Temple and Lehmann bounds for a Coulomb potential with delayed screening in the p wave

In the continuum in three dimensions, H = −½∇² + V(r) in atomic units, with V(r) = −(1/r + 0.1)e^(−0.1r). Bound the lowest level E with ℓ = 1, using N-term polynomials in r times r² e^(−0.5r) or in r² times r² e^(−0.05r²) as reduced radial functions. Errors are relative to the binding energy.

Bounds are rounded outwards (lower ones down, upper ones up), and Temple's parameter ρ is rounded down. Errors and the gap come from the printed numbers; errors marked "under" are worst cases, rounded up.

Temple's bound, E ≥ ⟨H⟩ − σ²/(ρ − ⟨H⟩) with σ² = ⟨H²⟩ − ⟨H⟩², follows from (H − E)(H − ρ) ≥ 0. It needs a ρ above ⟨H⟩ and no higher than the rest of this sector's spectrum. Interval arithmetic shows V ≥ −1/r. That Coulomb potential, a constant plus ½[−b/r] with b = 2, adds ½[−b²/(2n + 4)²] to that constant for n nodes. It therefore has its second level at ½[−(2/6)²] ≈ −0.05556, so take ρ = −0.056. For reference, node counting gives −0.108095828 < E < −0.108095826. The tables give the N-term Ritz upper bound, that state's variance and Temple bound, and Lehmann's lower bound. Brackets give errors from the middle of the node count's interval.

For u = r² e^(−0.5r), Hu/u = 1/r − 0.125 − e^(−0.1r)/r − 0.1e^(−0.1r). ⟨1/r⟩ = 1/4 = 0.25, ⟨e^(−0.1r)/r⟩ = 2500/14641 ≈ 0.1707534 and ⟨e^(−0.1r)⟩ = 100000/161051 ≈ 0.6209213, so ⟨H⟩ ≈ −0.1078455. The square is 1/r² − 0.25/r + 0.015625 − 2e^(−0.1r)/r² + 0.05e^(−0.1r)/r + 0.025e^(−0.1r) + e^(−0.2r)/r² + 0.2e^(−0.2r)/r + 0.01e^(−0.2r), so ⟨H²⟩ ≈ 0.08333333 − 0.06250000 + 0.01562500 − 0.12521913 + 0.00853767 + 0.01552303 + 0.04822531 + 0.02411265 + 0.00401878 ≈ 0.01165664 and σ² ≈ 0.00002599. Temple subtracts 0.00002599/0.05185 ≈ 0.0005013.
With u normalized and ru added, the matrices of 1, H and H² are S ≈ [[1, 5], [5, 30]], H ≈ [[−0.107845, −0.528158], [−0.528158, −2.61184]] and G ≈ [[0.0116566, 0.0571877], [0.0571877, 0.309951]]. From the unrounded entries, Ritz's equation is λ² + 0.11312520λ + 0.00054488706 ≈ 0. Lehmann's bound, the best Temple bound in the span, is the root below ρ of det(G − ρH − λ(H − ρS)), here λ² − 0.0012993999λ − 0.011840348 ≈ 0.
N | Ritz | its σ² | its Temple bound | Lehmann
1 | −0.10784 (0.24%) | 0.0000260 | −0.10835 (0.24%) | −0.10835 (0.24%)
2 | −0.108083 (0.012%) | 8.27×10⁻⁶ | −0.10825 (0.14%) | −0.108166 (0.065%)
3 | −0.1080932 (0.0024%) | 1.87×10⁻⁶ | −0.108130 (0.032%) | −0.108110 (0.013%)
4 | −0.10809569 (0.00013%) | 1.05×10⁻⁷ | −0.1080978 (0.0018%) | −0.10809649 (0.00061%)
6 | −0.1080958269 (under 2×10⁻⁶%) | 8.33×10⁻¹¹ | −0.1080958285 (under 3×10⁻⁶%) | −0.1080958276 (under 2×10⁻⁶%)
At N = 6 (80 ms), the Ritz state's innermost 1% of probability carries 80% of σ², and its outermost 1% carries 1%.

For u = r² e^(−0.05r²), Hu/u = 0.25 − 0.005r² − e^(−0.1r)/r − 0.1e^(−0.1r). ⟨r²⟩ = 25, ⟨e^(−0.1r)/r⟩ ≈ 0.1580339 and ⟨e^(−0.1r)⟩ ≈ 0.6286648, so ⟨H⟩ ≈ −0.0959004. The square is 0.0625 − 0.0025r² + 0.000025r⁴ − 0.5e^(−0.1r)/r − 0.05e^(−0.1r) + 0.01r e^(−0.1r) + 0.001r²e^(−0.1r) + e^(−0.2r)/r² + 0.2e^(−0.2r)/r + 0.01e^(−0.2r), so ⟨H²⟩ ≈ 0.062500 − 0.062500 + 0.021875 − 0.079017 − 0.031433 + 0.028463 + 0.014293 + 0.034098 + 0.021462 + 0.004042 ≈ 0.013783 and σ² ≈ 0.004586. Temple subtracts 0.004586/0.03990 ≈ 0.1149.
Adding r²u gives S ≈ [[1, 25], [25, 875]], H ≈ [[−0.0959004, −2.40069], [−2.40069, −52.4835]] and G ≈ [[0.0137829, 0.300661], [0.300661, 9.14804]]. From the unrounded entries, Ritz's equation is λ² + 0.0654473λ − 0.00292050 ≈ 0. Lehmann's is λ² + 0.0645055λ − 0.0285290 ≈ 0.
N | Ritz | its σ² | its Temple bound | Lehmann
1 | −0.0959 (11%) | 0.00459 | −0.211 (95%) | −0.211 (95%)
2 | −0.0959 (11%) | 0.00458 | −0.211 (95%) | −0.205 (90%)
3 | −0.1039 (3.9%) | 0.00324 | −0.172 (59%) | −0.154 (42%)
4 | −0.1042 (3.6%) | 0.00325 | −0.172 (59%) | −0.154 (42%)
6 | −0.1062 (1.8%) | 0.00259 | −0.158 (46%) | −0.141 (30%)
8 | −0.1070 (1.0%) | 0.00214 | −0.149 (38%) | −0.135 (25%)
At N = 8 (1.9 s), the Ritz state's innermost 1% of probability carries 72% of σ², and its outermost 1% carries 2%.

With ρ = −0.056, the tables give at best −0.1080958276 ≤ E ≤ −0.1080958269, a gap of 6.5×10⁻⁷%.